Density-matrix bounds for ClSiF as the Si–F bond stretches, (6e, 6o)

The model geometry is Cs, with these bond lengths in Å: Si–F 1.63; Si–Cl 2.09. Angle: Cl–Si–F 100°. From there Si–F is set to r = 1.4, 1.63, 2, 2.4 and 2.8 Å, the pieces moving rigidly. At each point H is the Coulomb Hamiltonian of 6 electrons in the 6 natural orbitals of a ¹A′ CASSCF/cc-pVDZ solution, with 17 inner orbitals (13 a′, 4 a″) kept full. This finite model is defined by its integrals in double precision, and its lower bounds say nothing about the continuum.

Orbitals at 1.63 Å (Cs labels; main atomic weights; outer means beyond the valence shells):
1 (a′): σ(Si–F, Si–Cl); F 2p 49%, Cl 3p 22%
2 (a′): σ(Si–F, Si–Cl); Cl 3p 55%, F 2p 25%
3 (a′): on Si; Si 3s 67%, Si 3p 28%
4 (a″): Si 3pπ
5 (a′): σ*(Si–F, Si–Cl); Si 3p 34%, Cl 3p 11%, Si 3s 10%, non-valence 34%
6 (a′): partly outer

E(r) is H's lowest singlet eigenvalue, in millihartree (mEh) from −847.950 hartree. The correlation energy will mean its depth below the restricted Hartree–Fock solution of H that is reached from Φ, the closed-shell determinant of these orbitals with most weight in that state. How do the lower bounds hold up along this path, and do MP2 or coupled cluster fall below them?

Energy bounds are rounded outwards (lower ones down, upper ones up), and MP2, CCSD and CCSD(T) energies towards E. The bounds' gaps, and the percentages that follow, come from the printed numbers, and are rounded up where marked ≤.

⟨H⟩ is linear in the one- and two-electron density matrices (the moments), so its minimum under conditions that every state obeys is a lower bound, here certified in interval arithmetic. The minimizing moments are called the optimum. With annihilators a, occupations n = a†a and their total N, ⟨B†B⟩ ≥ 0 for any linear combination B of monomials aa (D), a†a† (Q) or a†a (G). For aaa (T1) or a†aa (T2), the three-electron terms cancel in ⟨B†B + BB†⟩ ≥ 0. The moments are spin-invariant, and obey the sum rules ⟨X(N − 6)⟩ = ⟨XS_z⟩ = 0 for X = 1 or a†a.

Full CI gives the trial state Ψ (¹A′), which is numerically exact, so the gaps below are the lower bounds' own slack.
r | natural occupations | weight of Φ | correlation energy | E ≤
1.4 Å | 1.99 1.99 1.92 0.07 0.01 0.01 | 0.95 | 43.3 | 9.053
1.63 Å | 1.99 1.99 1.92 0.08 0.02 0.01 | 0.95 | 47.3 | −47.044
2 Å | 1.99 1.97 1.92 0.07 0.03 0.01 | 0.94 | 55.1 | −9.178
2.4 Å | 1.99 1.94 1.91 0.08 0.07 0.02 | 0.92 | 67.4 | 53.643
2.8 Å | 1.99 1.94 1.77 0.23 0.06 0.02 | 0.85 | 93.1 | 97.660

Lower bounds, with each gap as a share of the correlation energy:
r | DQ | DQG | DQG+T1 | DQG+T1+T2
1.4 Å | −8.48 (40%) | 8.357 (1.6%) | 8.964 (0.21%) | 9.051 (≤ 0.0047%)
1.63 Å | −68.4 (45%) | −48.039 (2.1%) | −47.174 (0.27%) | −47.047 (0.0063%)
2 Å | −36.1 (49%) | −11.002 (3.3%) | −9.407 (0.42%) | −9.186 (0.015%)
2.4 Å | 22.8 (46%) | 50.90 (4.1%) | 53.223 (0.62%) | 53.626 (0.025%)
2.8 Å | 63.4 (37%) | 94.47 (3.4%) | 97.030 (0.68%) | 97.633 (0.029%)
mean seconds | 0.06 | 0.1 | 0.2 | 1

Next is the DQG optimum, uncertified. An eigenvalue is the least value of a condition's mean square over B with coefficients of norm 1 (– if above −10⁻⁵).
r | DQG gap | largest difference from Ψ's occupations | T1 eigenvalue | T2 eigenvalue | gap closed by T1
1.4 Å | 0.696 | 0.0010 | −0.0014 | −0.0034 | 87%
1.63 Å | 0.995 | 0.0019 | −0.0018 | −0.0029 | 87%
2 Å | 1.824 | 0.0041 | −0.0028 | −0.0053 | 87%
2.4 Å | 2.743 | 0.0075 | −0.0051 | −0.0080 | 85%
2.8 Å | 3.19 | 0.011 | −0.0061 | −0.0097 | 80%

At 1.63 Å, Ψ has the leading weights |222000⟩ 0.950, |220200⟩ 0.037, |112011⟩ 0.0048 (digits are occupations of that point's natural orbitals, in order). The DQG optimum violates T1, for example on orbitals 1, 2 [σ(Si–F, Si–Cl)], 3 [on Si], 5 [σ*(Si–F, Si–Cl)] and 6 [partly outer]. Take B₁ = a₆↓a₃↑a₁↑ and B₂ = a₅↓a₂↑a₁↑ (braces are anticommutators).
rounded mean of | Ψ | DQG
{B₁†, B₁} = n₁↑n₃↑n₆↓ + (1−n₁↑)(1−n₃↑)(1−n₆↓) = 1 − n₁↑ − n₃↑ − n₆↓ + n₁↑n₃↑ + n₁↑n₆↓ + n₃↑n₆↓ | 0.0029 | 0.0020
{B₂†, B₂} = n₁↑n₂↑n₅↓ + (1−n₁↑)(1−n₂↑)(1−n₅↓) | 0.0005 | 0.0006
{B₁†, B₂} = [n₁↑ + (1−n₁↑)]a†₃↑a†₆↓a₅↓a₂↑ = a†₃↑a†₆↓a₅↓a₂↑ | 0.0010 | 0.0019
In the last column the cross term's size exceeds the Cauchy–Schwarz limit √(0.0020×0.0006) = 0.0011. For B = B₁ − B₂, ⟨B†B + BB†⟩ = 0.0020 + 0.0006 − 2×0.0019 = −0.0012, against 0.0014 in Ψ. Alone, this 2×2 block gives E ≥ −48.018, closing 2.1% of the gap.

That optimum also violates T2, for example on orbitals 2 [σ(Si–F, Si–Cl)], 3 [on Si], 5 [σ*(Si–F, Si–Cl)] and 6 [partly outer]. Take B₁ = a†₃↓a₅↓a₂↑ and B₂ = a†₃↓a₆↓a₃↑.
rounded mean of | Ψ | DQG
{B₁†, B₁} = n₂↑(1−n₃↓)n₅↓ + (1−n₂↑)n₃↓(1−n₅↓) = n₃↓ − n₂↑n₃↓ + n₂↑n₅↓ − n₃↓n₅↓ | 0.00308 | 0.00227
{B₂†, B₂} = n₃↑(1−n₃↓)n₆↓ + (1−n₃↑)n₃↓(1−n₆↓) | 0.00060 | 0.00088
{B₁†, B₂} = [(1−n₃↓) + n₃↓]a†₂↑a†₅↓a₆↓a₃↑ = a†₂↑a†₅↓a₆↓a₃↑ | 0.00097 | 0.00189
In the last column the cross term's size exceeds the Cauchy–Schwarz limit √(0.00227×0.00088) = 0.00141. For B = B₁ − B₂, ⟨B†B + BB†⟩ = 0.00227 + 0.00088 − 2×0.00189 = −0.00063, against 0.00174 in Ψ. Alone, this 2×2 block gives E ≥ −48.029, closing 1.0% of the gap.

At 2.8 Å, where the DQG gap is largest in mEh, Ψ has the leading weights |222000⟩ 0.852, |220200⟩ 0.107, |202020⟩ 0.022. The DQG optimum violates T2, for example on orbitals 2 [on Si], 3 [σ(Si–F)] and 4 [σ*(Si–F)]. Take B₁ = a†₂↓a₄↑a₂↑ and B₂ = a†₂↓a₃↑a₂↑.
rounded mean of | Ψ | DQG
{B₁†, B₁} = n₂↑(1−n₂↓)n₄↑ + (1−n₂↑)n₂↓(1−n₄↑) = n₂↓ − n₂↑n₂↓ + n₂↑n₄↑ − n₂↓n₄↑ | 0.0034 | 0.0029
{B₂†, B₂} = n₂↑(1−n₂↓)n₃↑ + (1−n₂↑)n₂↓(1−n₃↑) | 0.0006 | −0.0004
{B₁†, B₂} = [n₂↑(1−n₂↓) − (1−n₂↑)n₂↓]a†₄↑a₃↑ = (n₂↑ − n₂↓)a†₄↑a₃↑ | −0.0007 | −0.0023
The last column's −0.0004 for B₂ is already impossible, and the cross term makes it worse. For B = B₁ + B₂, ⟨B†B + BB†⟩ = 0.0029 − 0.0004 − 2×0.0023 = −0.0021, against 0.0026 in Ψ. Alone, this 2×2 block gives E ≥ 94.55, closing 2.5% of the gap.

That optimum also violates T1, for example on orbitals 1 [σ(Si–Cl)], 2 [on Si], 4 [σ*(Si–F)] and 5 [Si 3pπ]. Take B₁ = a₅↑a₄↑a₁↓ and B₂ = a₅↑a₄↑a₂↓.
rounded mean of | Ψ | DQG
{B₁†, B₁} = n₁↓n₄↑n₅↑ + (1−n₁↓)(1−n₄↑)(1−n₅↑) = 1 − n₁↓ − n₄↑ − n₅↑ + n₁↓n₄↑ + n₁↓n₅↑ + n₄↑n₅↑ | 0.0092 | 0.0090
{B₂†, B₂} = n₂↓n₄↑n₅↑ + (1−n₂↓)(1−n₄↑)(1−n₅↑) | 0.0010 | −0.0004
{B₁†, B₂} = [n₄↑n₅↑ − (1−n₄↑)(1−n₅↑)]a†₁↓a₂↓ = −(1 − n₄↑ − n₅↑)a†₁↓a₂↓ | −0.0017 | −0.0039
The last column's −0.0004 for B₂ is already impossible, and the cross term makes it worse. For B = B₁ + 2B₂, ⟨B†B + BB†⟩ = 0.0090 − 4×0.0004 − 4×0.0039 = −0.0082, against 0.0064 in Ψ. Alone, this 2×2 block gives E ≥ 94.51, closing 1.3% of the gap.

MP2, CCSD (iterated from the CISD amplitudes) and CCSD(T) are floating-point values for the same H, on the restricted Hartree–Fock solution that Φ relaxes to.
r | HOMO–LUMO gap (hartree) | MP2 | CCSD | CCSD(T)
1.4 Å | 0.52 | 25.9 | 9.107 | 9.072
1.63 Å | 0.52 | −28.7 | −46.931 | −47.002
2 Å | 0.51 | 12.3 | −8.987 | −9.103
2.4 Å | 0.49 | 80.2 | 53.93 | 53.752
2.8 Å | 0.41 | 136.0 | 98.05 | 97.749
All the values shown lie above the upper bounds, and so above E.

One point's lower bound and another's upper bound enclose E(2.8 Å) − E(1.63 Å), which the trial energies put at 144.704.
conditions | at least | at most | width over that
DQG | 94.47 − (−47.044) = 141.514 | 97.660 − (−48.039) = 145.699 | 2.9%
DQG+T1 | 97.030 − (−47.044) = 144.074 | 97.660 − (−47.174) = 144.834 | 0.53%
DQG+T1+T2 | 97.633 − (−47.044) = 144.677 | 97.660 − (−47.047) = 144.707 | 0.021%
DQ proves that 1.63 Å is the lowest of these points in this orbital space.